Extinction rate of a population with infection and gap filling

Each site of an infinite chain is empty (0) or holds a particle (1). Strings of adjacent sites change as follows:
1 → 0 at rate 1
10 → 11 and 01 → 11 at rate 0.25 each
101 → 111 at rate 2
Bound the gap α above the empty state: the supremum of the rates at which the mean particle number decays exponentially from every finite start.

Bounds are rounded outwards (lower ones down, upper ones up). The percentage width comes from the printed bounds.

Let [w] count the occurrences of a pattern w, with * for any site, and let a prime denote the expected rate of change. Empty sites can be eliminated, as in [10] = [1] − [11]. Then
[1]′ = −0.5[1] − 0.5[11] + 2[1*1] − 2[111]
[11]′ = 0.5[1] − 2.5[11] + 4.5[1*1] − 4.5[111]
[1*1]′ = 0.5[11] − 2[1*1] − 0.5[111] + 0.5[1**1] + 1.75[1*11] + 1.75[11*1] − 4[1111]
[111]′ = 0.5[11] + 2.5[1*1] − 6[111] + 2.25[1*11] + 2.25[11*1] − 4.5[1111]

Lower bounds. These equations need not close. It is enough to find a combination F, at least a multiple of the particle number, with F′ ≤ −γF in every finite configuration; then α ≥ γ.
- F = [1] has F′ = −0.5[1] − 0.5[11] + 2[1*1] − 2[111]. On the configurations 1, 11, 101, 111, 1001, 1011, 1101, 1111, −F′/F is 0.50, 0.75, −0.50, 0.83, 0.50, 0, 0, 0.88. In general −F′ + 1.5F = 2.5[11] + 2[001] ≥ 0, which does not show decay.
- F = 50[1] − 19[11] = 31[1] + 19[01] has F′ = −34.5[1] + 22.5[11] + 14.5[1*1] − 14.5[111]. On the configurations 1, 11, 101, 111, 1001, 1011, 1101, 1111, −F′/F is 0.69, 0.57, 0.55, 0.52, 0.69, 0.51, 0.51, 0.49. In general −F′ − 0.38F = 0.22[1] + 0.78[01] + 14.5[001] ≥ 0, so α ≥ 0.38.
- F = 15[1] − 4[11] + 4[1*1] − 3[111] = 12[1] + 2[01] + [010] + 4[101] has F′ = −9.5[1] + 3[11] − 3.5[1*1] + 4[111] + 2[1**1] + 0.25[1*11] + 0.25[11*1] − 2.5[1111]. On the configurations 1, 11, 101, 111, 1001, 1011, 1101, 1111, −F′/F is 0.63, 0.62, 0.66, 0.58, 0.57, 0.59, 0.59, 0.56. In general −F′ − 0.5F = 2[0001] + [0011] + 2.25[0101] + 1.25[1010] ≥ 0, so α ≥ 0.5.

Upper bounds. Ending the process once its particles span more than 3 sites only speeds the decay. The shapes 1, 11, 101, 111 then have the generator G = [[−1.5,0.5,0,0], [2,−2.5,0,0.5], [2,0,−5,2.5], [0,2,1,−3.5]]. The vector f = (21, 33, 29, 34) has −Gf = (15, 23.5, 18, 24) ≤ 0.715f, so α ≤ 0.715. Widths 2, 4, 6, 9, 12 with f optimized give 0.882, 0.652, 0.6199, 0.61524, 0.61505 (the last in 4 s).

An F with F′ ≥ −γF likewise gives α ≤ γ. Linear programs over the patterns up to each length, verified in integers, give:
length | α ≥ | α ≤ | seconds
1 | fails (≈ −1.5) | 1.00 | 0.2
2 | 0.391 | 0.634 | 0.2
3 | 0.500 | 0.6187 | 0.2
4 | 0.564 | 0.6157 | 0.2
5 | 0.595 | 0.61513 | 0.3
6 | 0.6085 | 0.61506 | 0.7
8 | 0.61435 | 0.61505 | 15

So 0.61435 ≤ α ≤ 0.61505, a width of 0.11% of the upper bound. Of the lengths tried, 2 is the first to prove exponential extinction.